Shooting with a truncated series for a quartic-plus-sextic potential in three dimensions

(a) A particle in three dimensions has H = −∇² + V with V = r⁶/20 + 4r⁴ (ħ²/2m = 1). E₀ is its lowest energy with angular momentum ℓ = 1. Enclose E₀ with a few terms of a Taylor series.
(b) As in (a), with V = r⁶/2 + 4r⁴.
(c) As in (a), with V = r⁶ + 4r⁴.

(a) Writing ψ = rYf(r), with Y a spherical harmonic, makes f a radial function in 5 dimensions, with ∇²f = f″ + 4f′/r and weight r⁴.

Solve (H − E)Pφ = 0 by a series P = Σcₙrⁿ with c₀ = 1, and cut it off, leaving (H − E)Pφ = Rφ. If P > 0 and R ≥ 0, Barta's inequality gives E₀ ≥ E. If R ≤ 0 up to a first zero of P, then Pφ cut off there is a trial state, and E₀ ≤ E.

With E = 10 and φ = e^(−r²), n(n + 3)cₙ = (4n − 8)cₙ₋₂ − 4cₙ₋₄ + 4cₙ₋₆ + (1/20)cₙ₋₈. So c₂ = 0/10 = 0, c₄ = (−4)/28 = −1/7 and c₆ = (−16/7 + 4)/54 = 2/63. Stopping there,
  P = 2r⁶/63 − r⁴/7 + 1 = (2/63)r²(r² − 4)² + (1/9)(r² − 3)² + 10r²/63 > 0
  R = r¹²/630 + 151r¹⁰/1260 − 44r⁸/63 + 83r⁶/60 = r⁶(r² − 3)²(r²/630 + 163/1260) + 4r⁸/63 + 23r⁶/105 ≥ 0
so E₀ ≥ 10.

With E = 23/2 and φ = e^(−7r²/4), n(n + 3)cₙ = (7n − 8)cₙ₋₂ − (49/4)cₙ₋₄ + 4cₙ₋₆ + (1/20)cₙ₋₈. So c₂ = 6/10 = 3/5, c₄ = (12 − 49/4)/28 = −1/112 and c₆ = (−17/56 − 147/20 + 4)/54 = −341/5040. Stopping there,
  P(2) = 1 + 12/5 − 1/7 − 1364/315 < 0
  −R = 341r¹²/100800 + 1093r¹⁰/4032 − 82969r⁸/100800 + 925r⁶/1344 = r⁶(r² − 3/2)²(341r²/100800 + 7087/25200) + 5231r⁸/403200 + 233r⁶/4200 ≥ 0 up to r = 2
so E₀ ≤ 23/2 = 11.5.

So 10.00 ≤ E₀ ≤ 11.50, a gap of 13% of the height above the bottom of the well. Numerically (uncertified) E₀ ≈ 11.348. On the same scale the lower bound misses it by 12%, and the upper by 1.3%.

(b) With E = 10 and φ = e^(−2r²), n(n + 3)cₙ = (8n − 6)cₙ₋₂ − 16cₙ₋₄ + 4cₙ₋₆ + (1/2)cₙ₋₈. So c₂ = 10/10 = 1 and c₄ = (26 − 16)/28 = 5/14. Stopping there,
  P = 5r⁴/14 + r² + 1 > 0
  R = 5r¹⁰/28 + 27r⁸/14 − 17r⁶/14 + 3r⁴ = r⁴(r² − 1)²(5r²/28 + 16/7) + 89r⁶/28 + 5r⁴/7 ≥ 0
so E₀ ≥ 10.

With E = 25/2 and φ = e^(−3r²/2), n(n + 3)cₙ = (6n − 19/2)cₙ₋₂ − 9cₙ₋₄ + 4cₙ₋₆ + (1/2)cₙ₋₈. So c₂ = (5/2)/10 = 1/4 and c₄ = (29/8 − 9)/28 = −43/224. Stopping there,
  P(2) = 1 + 1 − 43/14 < 0
  −R = 43r¹⁰/448 + 9r⁸/14 − 723r⁶/224 + 1495r⁴/448 = r⁴(r² − 2)²(43r²/448 + 3691/4928) + (1369/4928)r⁴(r² − 41/37)² ≥ 0 up to r = 2
so E₀ ≤ 25/2 = 12.5.

So 10.00 ≤ E₀ ≤ 12.50, a gap of 21% of the height above the bottom of the well. Numerically (uncertified) E₀ ≈ 11.861. On the same scale the lower bound misses it by 16%, and the upper by 5.4%.

(c) With E = 12 and φ = e^(−2r²), n(n + 3)cₙ = (8n − 8)cₙ₋₂ − 16cₙ₋₄ + 4cₙ₋₆ + cₙ₋₈. So c₂ = 8/10 = 4/5, c₄ = (96/5 − 16)/28 = 4/35, c₆ = (32/7 − 64/5 + 4)/54 = −74/945, c₈ = (−592/135 − 64/35 + 16/5 + 1)/88 = −173/7560 and c₁₀ = (−173/105 + 1184/945 + 16/35 + 4/5)/130 = 163/24570. Stopping there,
  P = 163r¹⁰/24570 − 173r⁸/7560 − 74r⁶/945 + 4r⁴/35 + 4r²/5 + 1 = (r² − 4)²(163r⁶/24570 + 989r⁴/32760 + 701r²/12285 + 1/16) + 709r⁴/28080 + 9509r²/24570 > 0
  R = 163r¹⁶/24570 + 359r¹⁴/98280 − 6781r¹²/24570 + 1318r¹⁰/1755 = (163/24570)r¹²(r² − 4)² + (1115/19656)r¹⁰(r² − 7/2)² + 113r¹²/7560 + 3151r¹⁰/56160 ≥ 0
so E₀ ≥ 12.

With E = 13 and φ = e^(−3r²/2), n(n + 3)cₙ = (6n − 10)cₙ₋₂ − 9cₙ₋₄ + 4cₙ₋₆ + cₙ₋₈. So c₂ = 2/10 = 1/5 and c₄ = (14/5 − 9)/28 = −31/140. Stopping there,
  P(2) = 1 + 4/5 − 124/35 < 0
  −R = 31r¹⁰/140 + 24r⁸/35 − 531r⁶/140 + 249r⁴/70 = (31/140)r⁶(r² − 3/2)² + (27/20)r⁴(r² − 89/56)² + 9237r⁴/62720 ≥ 0 up to r = 2
so E₀ ≤ 13.

So 12.00 ≤ E₀ ≤ 13.00, a gap of 8.1% of the height above the bottom of the well. Numerically (uncertified) E₀ ≈ 12.339. On the same scale the lower bound misses it by 2.7%, and the upper by 5.4%.